Lowest energy at 4 flux quanta per cell in a hexagonal lattice with plane group p3m1

A spinless charge in the infinite plane has H = (−i∇ − A)² + V, with

V = −0.4 C₁
C₁ = sin(3x − 2y) − sin(3x − y) + sin(2x − 3y) − sin(2x + y) − sin(x − 3y) + sin(x + 2y)

The coordinates are the phases bᵢ·r of the cell's reciprocal basis, so ∇² = ∂x² + ∂x∂y + ∂y², with energies in units of ħ²b₁²/2m. Reciprocal vectors G = (h, j) have integer entries, and |G|² = h² + hj + j². Lengths are in units of 1/b₁. The field B = curl A is uniform, and B times the cell's area is 2π × 4. Bound the bottom E₀ of the spectrum.

Bounds are rounded outwards (lower ones down, upper ones up) unless marked ≈, and the factors exp(−X/2) and √(1 − exp(−X)) below are rounded up. Percentages come from the printed numbers.

The cell's area is 4π²/√0.75, so B ≈ 0.55133, and without V the Landau levels are (2n + 1)B. Term by term V ≥ −(0.4×6) = −2.4, and subdividing the cell proves V ≥ v = −2.08. Hence E₀ ≥ B + v ≥ −1.529. By the diamagnetic inequality, E₀ is also at least its value with no field, which plane waves put above −0.070. To mix the two, let K = (−i∇ − A)² ≥ B and write H = 0.6K + (0.4K + V). The bracket is at least the bottom of −0.4∇² + V, which plane waves put above −0.199. So E₀ ≥ 0.6B − 0.199 ≥ 0.131, better than either.

Let P project on the lowest Landau level. It turns a wave exp(iG·r) into exp(−X/2) times a unitary, with X = |G|²/2B. These are the waves of V and V²:

wave | G² | sum of coefficients' sizes ≤ | X | exp(−X/2) ≤
C₁ | 7 | 6 | 6.35 | 0.042
C₂ = cos x + cos y + cos(x − y) | 1 | 3 | 0.907 | 0.636
C₃ = cos(2x − y) + cos(x − 2y) + cos(x + y) | 3 | 3 | 2.72 | 0.257
C₄ = cos(3x − 2y) + cos(3x − y) + cos(2x − 3y) + cos(2x + y) + cos(x − 3y) + cos(x + 2y) | 7 | 6 | 6.35 | 0.042
C₅ = cos(4x − 2y) + cos(2x − 4y) + cos(2x + 2y) | 12 | 3 | 10.9 | 0.005
C₆ = cos 4x + cos 4y + cos(4x − 4y) | 16 | 3 | 14.5 | 0.001
C₇ = cos(5x − 4y) + cos(5x − y) + cos(4x − 5y) + cos(4x + y) + cos(x − 5y) + cos(x + 4y) | 21 | 6 | 19.0 | 0.001
C₈ = cos 5x + cos 5y + cos(5x − 5y) | 25 | 3 | 22.7 | 0.001
C₉ = cos(6x − 3y) + cos(3x − 6y) + cos(3x + 3y) | 27 | 3 | 24.5 | 0.001
C₁₀ = cos(6x − 4y) + cos(6x − 2y) + cos(4x − 6y) + cos(4x + 2y) + cos(2x − 6y) + cos(2x + 4y) | 28 | 6 | 25.4 | 0.001

So ‖PVP‖ ≤ 2.4×0.042 = 0.1008. Each wave leaks out of the level with amplitude √(1 − exp(−X)), so the squared coupling to higher levels is at most (2.4×1)² ≤ 5.760. It's also at most ‖PV²P‖, and
V² = 0.48 − 0.16 C₂ + 0.16 C₃ − 0.16 C₄ + 0.16 C₅ − 0.16 C₆ + 0.16 C₇ − 0.16 C₈ + 0.16 C₉ − 0.08 C₁₀
makes that at most 0.48 + 0.48×0.636 + 0.48×0.257 + 0.96×0.042 + 0.48×0.005 + 0.48×0.001 + 0.96×0.001 + 0.48×0.001 + 0.48×0.001 + 0.48×0.001 ≤ 0.955. The two blocks of H are at least B − 0.1008 ≥ 0.4505 and 3B + v ≥ −0.4261. The 2×2 matrix with that diagonal and squared coupling 0.955 gives E₀ ≥ −1.059, which is no improvement. From above, the level's Gaussian state damps each wave by exp(−X). Centred at (4/3, 2/3)π, where C₁ ≈ 5.20, it gives E₀ ≤ 0.548.

The unitaries for (1, 0) and (0, 1) commute up to exp(±2πi × 1/4), so they reduce to 4×4 clock and shift matrices, times phases exp(iθ₁) and exp(iθ₂). Now let P keep N levels. At each θ, Ritz's method gives an upper bound. Any E < (2N + 1)B + v is a lower one if no eigenvalue falls below it on subtracting [PV²P − (PVP)²]/[(2N + 1)B + v − E] (Schur). The best state's energy is stationary in θ, so a grid of half-spacing δ misses it by at most ½Σ|V(G)|(|h| + |j|)²δ² ≈ 20.0δ², an allowance that the lower bounds include.

N | (2N + 1)B + v | E₀ ≥ | E₀ ≤ | width/(B − E₀) | allowance for θ | time
1 | −0.43 | −0.945 | 0.496 | 1060% | 0.038 | 0.2 s
2 | 0.68 | −0.231 | 0.494 | 533% | 0.0042 | 2.2 s
4 | 2.88 | 0.269 | 0.482 | 157% | 0.0042 | 2.7 s
8 | 7.29 | 0.404 | 0.440 | 26% | 0.00047 | 7.4 s
20 | 20.52 | 0.4108 | 0.4153 | 3.3% | 0.0042 | 14 s

So 0.4108 ≤ E₀ ≤ 0.4153, and the lattice lowers the energy by between 0.1360 and 0.1406. The table's percentages take B − E₀ as 0.1360. At other fields:

flux quanta | B | E₀ | B − E₀
0 | 0 | [−0.070, −0.069] | [0.069, 0.070]
2 | 0.2757 | [0.164, 0.183] | [0.092, 0.112]
4 | 0.55133 | [0.4108, 0.4153] | [0.1360, 0.1406]
8 | 1.1027 | [0.806, 0.807] | [0.295, 0.297]